Delsarte–Yudin bounds for 53 pure states on ℂP³ with the exponential repulsion exp(−2.5r)

N = 53 pure states of a system with 4 levels act as classical particles. Unit vectors x and y have the distance r = √(1 − |⟨x,y⟩|²). The energy E sums exp(−2.5r) over all 1378 pairs, and E₀ is its minimum.

Bounds are rounded outwards (lower ones down, upper ones up). Gaps come from the printed bounds, and shares of the gap are rounded so that they add up.

Write exp(−2.5r) as f(t), with t = |⟨x,y⟩|². The zonal polynomials of ℂP³ are P₁ = (4t − 1)/3, P₂ = (15t² − 10t + 1)/6, P₃ = (56t³ − 63t² + 18t − 1)/10, P₄ = (210t⁴ − 336t³ + 168t² − 28t + 1)/15, … By the addition theorem, each structure factor S_k = 1 + (2/53) Σ_pairs P_k(t) is a sum of squares. For h = Σ c_k P_k,
E = 1404.5 c₀ − 26.5 h(1) + Σ_pairs (f − h) + 26.5 Σ_(k≥1) c_k S_k,
so E₀ ≥ 1404.5 c₀ − 26.5 h(1) if h ≤ f and c₁, c₂, … ≥ 0.

Where should h touch f? The uniform moments are ⟨t^j⟩ = 1/4, 1/10, 1/20, 1/35, … If S₁ to S_m vanished, a particle's 52 partners would have Σ t^j = 53⟨t^j⟩ − 1 = 49/4, 43/10, 33/20, 18/35, … up to j = m. Rule m, the Gauss or Radau quadrature for these sums, puts w partners at each root t of a polynomial. As f's derivatives are nonnegative, its Hermite interpolant there is an h ≤ f. Each has c_k ≥ 0, and proves E₀ ≥ 26.5 Σ w f. The last column is the rule's own 1 + Σ w P_(m+1)(t), which no real configuration can make negative. All entries are calculated from the unrounded t and w.
m | polynomial | t (w) | f(t) | lower bound | S_(m+1)
1 | 208t − 49 | 0.236 (52) | 0.1124 | 154.87 | −3.5
2 | t(245t − 86) | 0 (17.1), 0.351 (34.9) | 0.08208, 0.1335 | 160.621 | −0.79
3 | 555t² − 250t + 13 | 0.060 (24.37), 0.390 (27.63) | 0.08858, 0.1420 | 161.1860 | 1.8
At m = 4, the rule has a root outside (0, 1). Rule 3 has S₅ = 1.4, S₆ = 0.15, S₇ = 1.4, S₈ = 1.1, S₉ = 0.91, and nothing negative up to k = 16, so by duality those degrees add nothing.

For an explicit h of degree 3, round the nodes to 0.05, 0.05, 0.4, 0.4 (doubled where h is tangent). Calculated unrounded and shown to 7 decimals, f's divided differences are
order 0: 0.0874491, 0.0874491, 0.144209, 0.144209
order 1: 0.1121511, 0.1621712, 0.2327163
order 2: 0.1429146, 0.2015574
order 3: 0.1675508
h = 0.0874491 + 0.1121511(t − 0.05) + 0.1429146(t − 0.05)² + 0.1675508(t − 0.05)²(t − 0.4)
= 0.0820313 + 0.1049805t + 0.0591392t² + 0.1675508t³
= 0.1225679 + 0.1621606 P₁ + 0.0990535 P₂ + 0.0299198 P₃.
Here f − h = (t − 0.05)²(t − 0.4)² f⁽⁴⁾(ξ)/24 ≥ 0, h(1) = 0.4137018 and E₀ ≥ 161.183.

The best of 1000 numerical descents has, numerically, 53 inequivalent sites, with t from 3×10⁻⁵ to 0.504. Its verified energy gives 161.1860 ≤ E₀ ≤ 161.2698. Random positions average 170.769, so the correlation energy (the amount that the upper bound saves) is 9.499. Relative to the correlation energy, the gap is 67% at degree 1, 6.8% at 2 and 0.88% at 3.

Of the remaining gap of 0.0838, Σ (f − h) supplies 83.5% (all shares are uncertified, and from unrounded values). Here the trial's pairs are assigned to the relaxed optimum's nearest shell in t:
r | partners, relaxed | partners, trial | share of gap
0.781 | 27.6 | 27.85 | 53.2%
0.970 | 24.4 | 24.15 | 30.3%
The S_k supply 16.5%. Forbidding P_k at degree 3 adds the last column to the relative gap. A 0 means zero within the solvers' tolerance.
k | c_k | relaxed S_k | trial S_k | share of gap | loss
1 | 0.162 | 0 | 7.1×10⁻⁶ | under 0.1% | 420%
2 | 0.0984 | 0 | 0.00044 | 1.4% | 66%
3 | 0.0297 | 0 | 0.016 | 15.1% | 5.9%

No slack term can exceed the gap, so a ground state has every r ≥ 0.34 (by interval bounds on the last f − h; the trial's least is 0.705) and S₁ ≤ 0.0838/(26.5c₁) ≤ 0.020.